Choosing moments to bound the energy of a seven-site cluster with 19 bonds in the attractive Hubbard model

The seven sites have one orbital each, and the 19 bonds are 1–2–…–7, 1–3, 1–4, 1–6, 1–7, 2–4, 2–5, 2–6, 2–7, 3–5, 3–6, 3–7, 4–7 and 5–7. The Hamiltonian is H = −t Σ hᵢⱼ + U Σ nᵢ↑nᵢ↓, where hᵢⱼ = Σσ (c†ᵢσ cⱼσ + h.c.) hops along a bond. Here t = −1 and U = −2, so energies are in units of |t|.

E₀ is the lowest energy of this finite lattice model with four electrons. Which of 10 families of constraints raise a lower bound on it most cheaply?

Bounds are rounded outwards (lower ones down, upper ones up, after a tiny safety margin that can shift even round values), and in the table of candidates, shares between 1.5% and 2% are rounded down. Unless stated otherwise, gaps and percentages come from the printed numbers.

The one-electron levels are −2, −1.464, −1 (twice), 0 (twice) and 5.464, so four free electrons close a shell below a gap of 0.464, at a total of −6.93. With the interaction, the best determinant found gives E₀ ≤ −8.39999, and a Lanczos vector of spin 0 over 441 determinants gives E₀ ≤ −8.84685. Their difference, 0.44686, serves as the correlation energy.

A ground state makes the matrix ⟨A†B⟩ positive semidefinite for A, B in any list of operators, and has ⟨A†(Σnᵢ − 4)⟩ = 0, so the least ⟨H⟩ under these conditions is a lower bound. The first list has 1, cᵢσ, nᵢ, nᵢ↑nᵢ↓, cᵢ↑cᵢ↓, the spins Sᵢ and their adjoints. Averaging over spin rotations and the 48 permutations of the sites that preserve H leaves 29 unknown moments, and the bound is −10.92821, which up to rounding is the free value plus U for two pairs. No state has the optimal moments found. They make site 2 empty, single and double with probabilities p₀ = 0.833, p₁ = 0.000 and p₂ = 0.167, for which Cauchy–Schwarz limits √(⟨h₁₂⟩² + ⟨h₂₃⟩² + ⟨h₂₄⟩² + ⟨h₂₅⟩² + ⟨h₂₆⟩² + ⟨h₂₇⟩²) to √(8p₁)(√p₀ + √p₂) = 0.00, yet they have √(0.577² + 0.667² + 0.577² + 0.577² + 0.577² + 0.667²) = 1.49.

At site 1 the equations of motion are
  [c₁↑, H] = c₂↑ + c₃↑ + c₄↑ + c₆↑ + c₇↑ − 2n₁↓c₁↑,
  [n₁↓c₁↑, H] = −2n₁↓c₁↑ + (n₁↓c₂↑ − S⁻₁c₂↓ + c†₂↓c₁↑c₁↓) + (n₁↓c₃↑ − S⁻₁c₃↓ + c†₃↓c₁↑c₁↓) + (n₁↓c₄↑ − S⁻₁c₄↓ + c†₄↓c₁↑c₁↓) + (n₁↓c₆↑ − S⁻₁c₆↓ + c†₆↓c₁↑c₁↓) + (n₁↓c₇↑ − S⁻₁c₇↓ + c†₇↓c₁↑c₁↓).
They suggest some of these 10 candidates, each taken together with adjoints, spin-rotated images and i ↔ j:
- Hubbard operators: nᵢ↓cᵢ↑ on the 7 sites
- hops: Σσ c†ᵢσ cⱼσ on the 19 bonds
- singlet pairs: cᵢ↑cⱼ↓ − cᵢ↓cⱼ↑ on the 19 bonds
- charge-dressed electrons: nᵢcⱼ↑ on the 19 bonds
- pair-dressed holes: c†ⱼ↓cᵢ↑cᵢ↓ on the 19 bonds
- spin-3/2 operators: S⁺ᵢcⱼ↓ on the 19 bonds
- assisted hops: Σσ (nᵢ,−σ − ½)c†ᵢσ cⱼσ on the 19 bonds
- distant pair dressings: c†ₖ↓cᵢ↑cᵢ↓ on the 2 pairs i, k two bonds apart
- two-site density matrices: ρ ⪰ 0 on the 19 bonds
- three-site density matrices: ρ ⪰ 0 on the 35 connected triples

Each round tries every candidate left. The table gives the share of the remaining gap that it closes, and in brackets the moments that it adds. Of those that close at least 2% and a third of the round's largest share, the best per added moment is kept. A row ends when its family is kept. We stop after six rounds. Figures for sets whose bounds aren't printed use unrounded values.

candidate | round 1 | round 2 | round 3 | round 4 | round 5 | round 6
Hubbard operators | 87% (9)
hops | 40% (42) | 0% (38) | 0.1% (38) | 1% (26) | 1% (19) | 1% (10)
singlet pairs | 16% (24) | 0% (20) | 0% (20) | 0% (20) | 0% (13) | 0.5% (6)
charge-dressed electrons | 23% (51) | 53% (48) | 35% (48)
pair-dressed holes | 0% (49) | 25% (56) | 20% (56) | 79% (66)
spin-3/2 operators | 0% (53) | 0% (47) | 0% (47) | 3% (40) | 0.3% (40) | 15% (15)
assisted hops | 45% (108) | 37% (100) | 1% (100) | 0.2% (89) | 1.5% (73) | 4% (30)
distant pair dressings | 0% (4) | 3% (5) | 1.6% (5) | 20% (12) | 13% (6) | 7% (4)
two-site density matrices | 32% (7) | 38% (0)
three-site density matrices | 86% (197) | 65% (188) | 43% (188) | 76% (154) | 53% (123)

round | added | moments | largest block | seconds for the kept set | E₀ ≥ | gap/correlation energy
1 | Hubbard operators | 38 | 6 | 0.04 | −9.12412 | 62%
2 | two-site density matrices | 38 | 6 | 0.08 | −9.01820 | 38%
3 | charge-dressed electrons | 86 | 13 | 0.1 | −8.95762 | 25%
4 | pair-dressed holes | 152 | 22 | 0.2 | −8.87012 | 5.2%
5 | three-site density matrices | 275 | 22 | 0.4 | −8.85768 | 2.4%
6 | distant pair dressings | 279 | 23 | 0.3 | −8.85691 | 2.3%

The pair-dressed holes work together with the charge-dressed electrons: they raise the bound by 0.034 in round 3, but by 0.08750 in round 4. Once the Hubbard operators are in, the gain from three-site density matrices falls from 1.784 to 0.180. Leaving one family out of the final set multiplies its gap by 7.5 (Hubbard operators), 1.00 (two-site density matrices), 4.7 (charge-dressed electrons), 2.5 (pair-dressed holes), 2.0 (three-site density matrices) and 1.08 (distant pair dressings).

Here are some uncertified moments of the optima found, beside the symmetry-averaged trial state's. Spin correlations are left out where the energy needn't fix them yet.

moment | round 1 | round 2 | round 6 | trial state
⟨n₁⟩ | 0.665 | 0.649 | 0.684 | 0.688
⟨n₂⟩ | 0.447 | 0.468 | 0.421 | 0.417
⟨n₁↑n₁↓⟩ | 0.211 | 0.199 | 0.197 | 0.196
⟨n₂↑n₂↓⟩ | 0.183 | 0.187 | 0.156 | 0.153
⟨h₁₂⟩ | −0.394 | −0.365 | −0.402 | −0.406
⟨h₁₄⟩ | −0.570 | −0.600 | −0.582 | −0.581
⟨h₂₃⟩ | 0.225 | 0.159 | 0.269 | 0.279
⟨S₁·S₂⟩ | – | – | −0.020 | −0.020
⟨S₁·S₄⟩ | – | – | −0.032 | −0.032
⟨S₂·S₃⟩ | – | – | −0.001 | −0.001

The mean occupations per one-electron orbital, each rounded on its own, are:

level | round 1 | round 2 | round 6 | trial state
−2.000 | 1.836 | 1.841 | 1.876 | 1.882
−1.464 | 1.366 | 1.267 | 1.397 | 1.411
−1.000 | 0.334 | 0.388 | 0.287 | 0.277
0.000 | 0.064 | 0.057 | 0.075 | 0.074
5.464 | 0.0005 | 0.002 | 0.005 | 0.005

With the multipliers checked in interval arithmetic, the families kept give −8.85691 ≤ E₀ ≤ −8.84685. For other values of U, here is the bracket with the first list and Hubbard operators, and the share of it that one more family closes.

U | −8 | 1 | 2 | 4 | 8 | 16
E₀ ≤ | −18.605 | −6.405 | −6.057 | −5.637 | −5.464 | −5.464
E₀ ≥ | −19.248 | −6.456 | −6.250 | −6.180 | −6.155 | −6.139
hops | 0% | 0% | 0.1% | 1% | 1% | 0.4%
singlet pairs | 0% | 0.4% | 2% | 1% | 1% | 1%
charge-dressed electrons | 74% | 56% | 39% | 23% | 17% | 16%
pair-dressed holes | 19% | 20% | 7% | 3% | 1% | 1%
spin-3/2 operators | 0% | 0% | 0% | 0% | 0% | 0%
assisted hops | 38% | 3% | 2% | 2% | 2% | 1%
distant pair dressings | 6% | 30% | 23% | 13% | 11% | 10%
two-site density matrices | 43% | 1% | 3% | 3% | 2% | 1%
three-site density matrices | 85% | 68% | 77% | 72% | 60% | 61%